Do 4dπ and 4fπ cross in FO¹⁶⁺?

An electron in ℝ³ has H = −½Δ − 9/r_A − 8/r_B in atomic units, with A and B fixed R apart. In ξ = (r_A+r_B)/R and η = (r_B−r_A)/R, the level 4dπ has axial angular momentum m = 1, one node in ξ and one node in η, and 4fπ has m = 1, no node in ξ and 2 nodes in η (the names are those of the united atom). Are their energies E(R) ever equal?

Bounds are rounded outwards (lower ones down, upper ones up). The column "apart by at least" and the percentage come from the printed bounds.

4dπ starts from charge 17's 4d as −289/32 − 3.096R². 3pπ and 4dπ never cross, so at large R they end at −9/2 (n = 3 on A) and −32/9 (n = 3 on B), 4dπ with parabolic numbers n₁ = 1, n₂ = 0. There it is about −32/9 − 9/R + 81/(16R²).
4fπ starts from charge 17's 4f as −289/32 − 1.548R². 2pπ, 3dπ and 4fπ never cross, so at large R they end at −81/8 (n = 2 on A), −8 (n = 2 on B) and −9/2 (n = 3 on A), 4fπ with parabolic numbers n₁ = 0, n₂ = 1. There it is about −9/2 − 8/R − 4/R².
These series put 4dπ lower at small R and 4fπ lower at large R.

With E = −2p²/R², 2r_Ar_B(H−E) is the sum of X = −∂(ξ²−1)∂ + 1/(ξ²−1) + p²(ξ²−1) − 17Rξ on ξ > 1 and Y = −∂(1−η²)∂ + 1/(1−η²) + p²(1−η²) − Rη on |η| < 1. 4dπ pairs X's second eigenvalue α with Y's second β, and 4fπ the lowest with the third. As α + β grows with p and vanishes at the level, a level is above a trial energy exactly when its α + β > 0 there. On Laguerre and Legendre series, X and Y are diagonal plus a sum of squares. Dropping the squares beyond a cut gives exact floors under α and β, and zeroing the coefficients beyond it gives ceilings.
At R = 0.25 and p = 0.5345, 4dπ has α ≤ −6.188 and β ≤ 6.164, so α + β ≤ −0.024; 4fπ has α ≥ −12.133 and β ≥ 12.153, so α + β ≥ 0.02. So 4dπ < −2(0.5345/0.25)² < 4fπ.
At R = 0.4 and p = 0.86, 4dπ has α ≥ −6.39 and β ≥ 6.42, so α + β ≥ 0.03; 4fπ has α ≤ −12.44 and β ≤ 12.40, so α + β ≤ −0.04. So 4fπ < −2(0.86/0.4)² < 4dπ.
Hence they cross between 0.25 and 0.4. At 0.4, cuts at N Laguerre and L Legendre terms give:
N | L | 4fπ | 4dπ | apart by at least | time
3 | 4 | [−9.55, −9.27] | [−9.22, −9.17] | 0.05 | 6 ms
3 | 6 | [−9.285, −9.276] | [−9.220, −9.175] | 0.056 | 6 ms
4 | 6 | [−9.2811, −9.2809] | [−9.2115, −9.2106] | 0.0694 | 6 ms

Bisecting [0.25, 0.4], with cuts that enclose each level to 1/30 of their difference before rounding:
R | 4dπ | 4fπ | lower | N, L (each the larger of the two levels')
0.3 | [−9.192, −9.191] | [−9.172, −9.171] | 4dπ | 5, 5
0.35 | [−9.209, −9.208] | [−9.223, −9.222] | 4fπ | 5, 5
0.32 | [−9.2000, −9.1997] | [−9.1914, −9.1912] | 4dπ | 5, 5
0.34 | [−9.2060, −9.2058] | [−9.2121, −9.2118] | 4fπ | 5, 5
0.33 | [−9.2032, −9.2031] | [−9.2015, −9.2014] | 4dπ | 6, 6
0.335 | [−9.2046, −9.2045] | [−9.2067, −9.2066] | 4fπ | 6, 6
0.332 | [−9.20372, −9.20370] | [−9.20355, −9.20354] | 4dπ | 7, 7
0.334 | [−9.2044, −9.2042] | [−9.2057, −9.2056] | 4fπ | 6, 6
0.333 | [−9.20401, −9.20399] | [−9.20460, −9.20458] | 4fπ | 6, 6
A crossing lies in [0.332, 0.333], a range of 0.30%. The product RE falls as R grows, by the virial theorem, so the energy there is between 0.333×(−9.2041)/0.332 ≥ −9.232 and 0.332×(−9.2037)/0.333 ≤ −9.176, using long cuts for 4dπ's floor at 0.333 and its ceiling at 0.332.

There, uncertified, 4dπ has kinetic energy 9.30, ⟨ξ⟩ = 3.78 and ⟨η⟩ = −0.01 in its eigenfunctions of X and Y, and 4fπ has 9.55, 4.88 and −0.01, so the slopes differ by 0.25/0.332 ≈ 0.75. Both have m = 1, yet the non-crossing rule fails, because α is a further conserved quantity: about −6.29 for 4dπ and −12.3 for 4fπ.

Since RE falls, on a stretch [x, y] the difference 4dπ − 4fπ is at least (y × 4dπ's floor at y − x × 4fπ's ceiling at x)/y:
on [0.74, 0.8], (0.74×9.7 − 0.8×8.9)/0.8 ≥ 0.0725;
on [0.693, 0.74], (0.693×9.72 − 0.74×8.93)/0.74 ≥ 0.172;
on [0.656, 0.693], (0.656×9.66 − 0.693×8.99)/0.693 ≥ 0.154;
on [0.626, 0.656], (0.626×9.61 − 0.656×9.04)/0.656 ≥ 0.130;
on [0.601, 0.626], (0.601×9.57 − 0.626×9.07)/0.626 ≥ 0.117;
on [0.58, 0.601], (0.58×9.54 − 0.601×9.1)/0.601 ≥ 0.106;
on [0.562, 0.58], (0.562×9.51 − 0.58×9.12)/0.58 ≥ 0.0948;
on [0.4, 0.4021], (0.4×9.281 − 0.4021×9.211)/0.4021 ≥ 0.0215.
With 25 more such stretches, not shown, that excludes a crossing from 0.4 to 0.8.